Local energies of the XXZ chain in a transverse field

Each site n ∈ ℤ has a spin ½, with Pauli matrices Xₙ, Yₙ, Zₙ, and

H = Σₙ [YₙYₙ₊₁ + ZₙZₙ₊₁ + 0.25 XₙXₙ₊₁ − 1.5 Zₙ].

Bound the ground-state energy per site, e, by Barta's inequality with Jastrow functions.

Bounds are rounded outwards (lower ones down, upper ones up), but a fraction's decimal after ≈ is rounded to the nearest. Gaps come from the printed bounds.

Turns by multiples of π/2 about z, repeating every four sites, replace each off-diagonal element by minus its size. The ground state is then nonnegative, so for any ψ > 0, e is an average of the local energy Hψ/ψ per site over configurations, and at least its minimum.

For ψ = 1 the local energy is −1.25 on the repeated pattern ↑, 1.75 on ↓, −2.25 on ↑↓, −23/12 on ↑↑↓ and −1.75 on ↑↑↑↓, and a search of all patterns finds nothing lower than −2.25.

For ψ = Πₙ u^((1/2) Zₙ) v^((1/2) ZₙZₙ₊₁), lowering Zₙ and lowering Zₙ₊₁ multiplies ψ by u⁻² v^(−Zₙ₋₁ − Zₙ₊₂); lowering Zₙ and raising Zₙ₊₁, by v^(−Zₙ₋₁ + Zₙ₊₂) (with the values before the move).

pattern | local energy | at u = 3/2, v = 2/3
↑ | −0.5 − 0.75u⁻²v⁻² | −1.2500
↓ | 2.5 − 0.75u²v⁻² | −1.2969
↑↓ | −1 − 1.25v² | −1.5556
↑↑↓ | −5/3 − 0.25u⁻²v² | −1.7160
↑↑↓↓ | −0.1875(u⁻²v² + u²v²) − 0.625v⁻² | −1.6308

Each piece of the local energy depends on at most four consecutive spins, so a configuration is a path through overlapping words, and the lowest is a cycle. The table shows a few, including the lowest from a search of them all, the pattern ↑↑↓, so e ≥ −139/81 ≈ −1.7160.

For ψ = Πₙ u^((1/2) Zₙ) v^((1/2) ZₙZₙ₊₁) w^((1/2) ZₙZₙ₊₂), lowering Zₙ and lowering Zₙ₊₁ multiplies ψ by u⁻² v^(−Zₙ₋₁ − Zₙ₊₂) w^(−Zₙ₋₂ − Zₙ₋₁ − Zₙ₊₂ − Zₙ₊₃); lowering Zₙ and raising Zₙ₊₁, by v^(−Zₙ₋₁ + Zₙ₊₂) w^(−Zₙ₋₂ + Zₙ₋₁ − Zₙ₊₂ + Zₙ₊₃).

pattern | local energy | at u = 18/13, v = 16/25, w = 24/25
↑ | −0.5 − 0.75u⁻²v⁻²w⁻⁴ | −1.6245
↓ | 2.5 − 0.75u²v⁻²w⁻⁴ | −1.6331
↑↓ | −1 − 1.25v²w⁻⁴ | −1.6028
↑↑↓ | −5/6 − 0.25u⁻²v² − (5/6)w² | −1.65475
↑↑↓↑↓ | −1.4 − 0.15u⁻²v² − 0.5v²w⁻² | −1.6543

With words of six spins, the search finds no cycle below the pattern ↑↑↓, so e ≥ −1.6548.

A matrix-product state of bond dimension 32 gives e ≤ −1.529. Each row below optimizes one factor for every product of z components of its type. The factors printed above were simplified, so a row of the same type can do better. A gap is the distance to −1.529 as a fraction of |e| ≈ 1.529.

products | factors | e ≥ | gap | some lowest patterns | time
one site | 1 | −2.25 | 47% | ↑↓ | 0.01 s
pairs, distance ≤ 1 | 2 | −1.712 | 12% | ↓, ↑↑↓ | 0.01 s
pairs, distance ≤ 2 | 3 | −1.653 | 8.1% | ↑, ↓, ↑↑↓ | 0.01 s
pairs, distance ≤ 3 | 4 | −1.626 | 6.3% | ↓, ↑↑↓, ↑↑↑↓↓ | 0.05 s
pairs, distance ≤ 4 | 5 | −1.618 | 5.8% | ↑, ↓, ↑↑↓↓ | 0.04 s
pairs, distance ≤ 5 | 6 | −1.610 | 5.3% | ↓, ↑↑↓, ↑↑↓↑↓ | 0.09 s
pairs, distance ≤ 6 | 7 | −1.610 | 5.3% | ↑↑↓, ↑↑↓↑↓, ↑↑↓↑↓↑↓ | 0.2 s
degree ≤ 4, distance ≤ 4 | 15 | −1.571 | 2.7% | ↑, ↑↑↓↑↓, ↑↓↓↓↓ | 0.1 s
degree ≤ 4, distance ≤ 5 | 26 | −1.564 | 2.3% | ↑↑↓↑↓, ↑↑↓↓↓↓, ↑↓↑↓↓↓↓ | 0.4 s

So local energies and that state give −1.564 ≤ e ≤ −1.529. The lower bound comes from the optimized factors of the row “degree ≤ 4, distance ≤ 5”, by a separate certificate that is not printed. For comparison, locally translation-invariant density matrices on seven spins give e ≥ −1.559 (0.7 s). Altogether, with those density matrices, −1.559 ≤ e ≤ −1.529.